The ground-state spin of Mn₉Cu₆ as a triangle between two hexagons

Sites 1, 3, 5, 7, 9, 11, 13, 14, 15 are Mn²⁺ (s = 5/2); sites 2, 4, 6, 8, 10, 12 are Cu²⁺ (s = 1/2). H = Σ J Sᵢ·Sⱼ over 24 bonds (model values, cm⁻¹):
J = 30 on 1–2, 3–4, 5–6, 7–8, 9–10, 11–12
J = 10 on 1–6, 2–3, 2–13, 4–5, 4–14, 6–15, 7–12, 8–9, 8–13, 10–11, 10–14, 12–15
J = 4 on 1–3, 1–5, 3–5, 7–9, 7–11, 9–11
Without diagonalizing, which total spin from 1/2 to 51/2 has the least energy E(S)? M is the total Sᶻ.

Bounds are rounded outwards (lower ones down, upper ones up). Differences and the percentage come from the printed bounds.

Lieb–Mattis fails on the loop 1–2–3–1, with its 3 antiferromagnetic bonds. A best collinear state turns 2, 3, 6, 8, 9, 12, 14 down and frustrates 1–5, 2–3, 4–5, 7–11, 8–9, 10–11, for an energy −525 + 2×100 = −325 and |M| = 13/2. A matrix-product state certifies E(1/2) ≤ −436.99. Any sector with a lower bound above that is out.

Split H − 22.5M into solvable pieces, whose minima add up to a lower bound. S(A) sums the spins on the sites A, and a ⊗ b → c gives the sizes of two spins and of their sum. M′ is a piece's own M:
  19 S₁·S₂ is least at 5/2 ⊗ 1/2 → 2: 19×(−1.75) = −33.25; likewise S₃·S₄, S₅·S₆, S₇·S₈, S₉·S₁₀ and S₁₁·S₁₂
  10 S₂·S(1,3) is least at 1/2 ⊗ 5 → 9/2: 10×(−3) = −30; likewise S₄·S(3,5), S₆·S(1,5), S₈·S(7,9), S₁₀·S(9,11) and S₁₂·S(7,11)
  S₂·S(1,13) is least at 1/2 ⊗ 5 → 9/2: −3; likewise S₄·S(3,14), S₆·S(5,15), S₈·S(7,13), S₁₀·S(9,14) and S₁₂·S(11,15)
  9 S₁₃·S(2,8) − 22.5M′ is least at 5/2 ⊗ 1 → 3/2: 9×(−3.5) − 22.5×(3/2) = −65.25; likewise S₁₄·S(4,10) and S₁₅·S(6,12)
  2 S(1,3,5)² − 22.5M′ is least at spin 11/2: 2×35.75 − 22.5×(11/2) = −52.25; likewise S(7,9,11)²
Bonds in several pieces get their full J: 19 + 10 + 1 = 30 on 1–2; 9 + 1 = 10 on 2–13 (and bonds equivalent by symmetry). The pieces' fields total 22.5 on every site. Subtract the squares' s(s+1) terms, 105. The sum is −6×33.25 − 6×30 − 6×3 − 3×65.25 − 2×52.25 − 105 = −802.75, so at M = S, E(S) ≥ −802.75 + 22.5S. That reaches −436.99 at S ≈ 16.26, and excludes S ≥ 33/2.

A moment bound minimizes ⟨H⟩ requiring only ⟨O†O⟩ ≥ 0 for spin polynomials O of a given degree (at degree 3, scalars and vectors on connected sites), and that S² acts as S(S+1) in the moments used. Optimality adds two facts about a sector's lowest state: ⟨[H, Sᵢ·Sⱼ×Sₖ]⟩ = 0, and ⟨[O, [H, O]]⟩ ≥ 0 for O = Σ c Sᵢ·Sⱼ. Certified bounds on E(S) (costs are for S = 1/2), with a dash where one wasn't run:
S | multiplets | degree 1 (19 moments, <0.1 s) ≥ | degree 2 (859, 2 s) ≥ | + optimality (859, 4 s) ≥ | + degree 3 (2631, 14 s) ≥ | trial ≤
1/2 | 1,591,382 | −665.31 | −440.11 | −439.73 | −437.90 | −436.99
3/2 | 3,032,020 | −665.04 | −439.76 | −439.39 | −437.54 | −436.44
5/2 | 4,193,730 | −664.57 | −439.11 | −438.74 | −436.86 | –
7/2 | 4,989,094 | −663.90 | −438.14 | −437.78 | −435.87 | –
9/2 | 5,381,714 | −663.01 | −436.83 | – | – | –
11/2 | 5,386,806 | −661.85 | −435.12 | – | – | –
13/2 | 5,062,946 | −660.40 | −432.95 | – | – | –
15/2 | 4,497,670 | −658.60 | −430.21 | – | – | –
17/2 | 3,790,386 | −656.41 | −426.75 | – | – | –
19/2 | 3,036,098 | −653.77 | −422.40 | – | – | –
21/2 | 2,312,938 | −650.58 | −416.96 | – | – | –
23/2 | 1,675,242 | −646.78 | −410.28 | – | – | –
25/2 | 1,152,226 | −642.25 | −402.18 | – | – | –
27/2 | 751,058 | −636.89 | −392.54 | – | – | –
29/2 | 462,618 | −630.56 | −381.25 | – | – | –
31/2 | 268,190 | −623.14 | −368.24 | – | – | –
The spins not listed are already excluded.

Degree 1 removes none; degree 2 removes S = 9/2 to 31/2; optimality removes none; degree 3 removes S = 5/2 and 7/2. E(1/2) is enclosed to 0.91 cm⁻¹ (0.21% of 436.99). The bounds don't decide between S = 1/2 and 3/2. The trial energy for S = 3/2 is 0.55 cm⁻¹ above that for 1/2, and E(3/2) is enclosed to 1.1. The collinear 13/2 is ruled out.

Uncertified, symmetrized ⟨Sᵢ·Sⱼ⟩ at S = 1/2 in the last relaxation (trial state in brackets), for one bond of each symmetry class: −1.63 (−1.63) on 1–2, −3.80 (−3.77) on 1–3, 0.27 (0.27) on 1–6, −1.16 (−1.15) on 2–13.